Freezing one spin at a time: a lower bound for a C₁₂H₁₂ non-Kekulé diradical with one pentagon in the Hubbard model

The molecule is C₁₂H₁₂, with the SMILES [CH2]C=CC([CH2])=CC=C1C=CC=C1. Its 12 carbons, numbered in that order, have one π orbital each, and the 12 bonds are 1–2–3–4–5, 6–7–…–12, 4–6 and 8–12. The Hamiltonian is H = −t Σ hᵢⱼ + U Σ nᵢ↑nᵢ↓, where hᵢⱼ = Σσ (c†ᵢσ cⱼσ + h.c.) hops along a bond. Here t = 1 and U = 4, so energies are in units of t.

We bound E₀, the lowest energy of this finite lattice model with 12 π electrons, from below using only 12×12 matrices.

Bounds are rounded outwards (lower ones down, upper ones up), unless marked “about”. Gaps and percentages come from the printed numbers.

The Hückel levels are −2.190, −1.928, −1.339, −1, −0.618, −0.340, 0, 0.671, 1.238, 1.618, 1.808 and 2.080, so 12 free electrons close a shell below a gap of 0.340. Minimizing the one-body part and the interaction separately gives about −14.83. From above, the best determinant found, with Sᶻ = 1, gives −5.240 and a Lanczos vector of spin 1 over 853,776 determinants gives E₀ ≤ −6.554, a correlation energy of 1.314.

Every multiplet has a state with six electrons of each spin. Write H = H↑ + H↓, where H↑ has the up spins' one-body terms and half of the interaction. The down electrons don't move in H↑ (a Falicov–Kimball model), so its minimum is found by freezing them on six atoms, raising those by 2, and filling the lowest six levels. H↓ has the same minimum. There are 924 patterns, in 560 symmetry classes, and all were bounded in interval arithmetic in 0.04 s. These are the lowest eight and the highest two. A bond is cut if just one of its ends holds a frozen electron.

frozen on | equivalent patterns | bonds cut | moving electrons there | energy ≥
{1, 3, 5, 6, 8, 10} | 2 | 11 | 1.06 | −3.8159
{1, 3, 5, 7, 9, 11} | 2 | 10 | 1.12 | −3.7266
{1, 3, 4, 7, 9, 11} | 2 | 10 | 1.11 | −3.7187
{2, 4, 7, 9, 10, 12} | 2 | 11 | 0.96 | −3.7019
{1, 3, 5, 7, 9, 12} | 1 | 10 | 1.12 | −3.6999
{1, 3, 5, 6, 9, 11} | 2 | 10 | 1.12 | −3.6920
{1, 3, 4, 7, 9, 12} | 1 | 10 | 1.11 | −3.6875
{1, 3, 5, 6, 9, 12} | 1 | 10 | 1.11 | −3.6865
{1, 2, 9, 10, 11, 12} | 1 | 3 | 1.55 | −2.5633
{7, 8, 9, 10, 11, 12} | 1 | 1 | 1.64 | −2.5269

With {1, 3, 5, 6, 8, 10} frozen, the filled levels are −1.562, −1.211, −0.732, −0.505, −0.303 and 0.496, and the next is 2.000. No pattern cuts more than its 11 bonds. Before rounding, the filled levels add up to the table's first energy, so E₀ ≥ 2×(−3.8159) = −7.6318. That closes 87% of the distance from −14.83 to the upper bound and leaves 82% of the correlation energy.

Nothing yet makes the frozen and the moving electrons share one density, as the two spins do at Sᶻ = 0 in any multiplet. Adding Σ wᵢ(nᵢ↑ − nᵢ↓) to H↑ and subtracting it from H↓ leaves H unchanged, and keeps the halves mirror images. A moving electron now pays wᵢ and a frozen one −wᵢ. The table gives mean densities per spin and atom for the pattern above, each rounded on its own, and tuned values of w, with w₁ = 0.

equivalent atoms | frozen | moving | trial state | w
1 | 1 | 0.11 | 0.50 | 0
2 | 0 | 0.80 | 0.50 | 0.04
3 | 1 | 0.16 | 0.50 | 0.02
4 | 0 | 0.77 | 0.50 | 0.08
5 | 1 | 0.10 | 0.50 | 0.04
6 | 1 | 0.17 | 0.50 | 0.12
7 | 0 | 0.83 | 0.49 | 0.17
8 | 1 | 0.27 | 0.49 | 0.13
9, 12 | 0 | 0.85 | 0.51 | 0.04
10, 11 | 1/2 | 0.55 | 0.50 | 0.04

lowest patterns now | bonds cut | filled levels' sum ≥ | Σw over the pattern | energy ≥
{2, 4, 7, 9, 10, 12} | 11 | −3.3473 | 0.41 | −3.7573
{2, 4, 7, 8, 9, 11} | 10 | −3.2572 | 0.5 | −3.7572
{1, 3, 5, 6, 8, 10} | 11 | −3.4069 | 0.35 | −3.7569
{2, 4, 7, 8, 10, 11} | 10 | −3.2507 | 0.5 | −3.7507
{2, 4, 6, 8, 9, 11} | 10 | −3.2979 | 0.45 | −3.7479
{2, 4, 6, 8, 10, 11} | 10 | −3.2623 | 0.45 | −3.7123

So E₀ ≥ 2×(−3.7573) = −7.5146, and the gap shrinks by 11%, to 73% of the correlation energy. For other U and electron numbers N the same steps give:

U | N | a lowest pattern at w = 0 | bonds cut | E₀ ≥ | with tuned w | E₀ ≤ (determinant)
−4 | 12 | {2, 4, 7, 9, 10, 12} | 11 | −31.632 | −31.511 | −29.236
0.5 | 12 | {1, 2, 3, 4, 5, 7} | 3 | −13.585 | −13.356 | −13.275
2 | 12 | {1, 3, 5, 6, 8, 10} | 11 | −10.372 | −10.104 | −8.919
8 | 12 | {1, 3, 5, 6, 8, 10} | 11 | −4.785 | −4.766 | −2.718
16 | 12 | {1, 3, 5, 6, 8, 10} | 11 | −2.636 | −2.635 | −1.370
4 | 10 | {1, 3, 5, 6, 7} | 6 | −10.356 | −9.457 | −7.089
4 | 14 | {2, 4, 7, 8, 9, 10, 11} | 8 | −2.271 | −1.619 | 0.647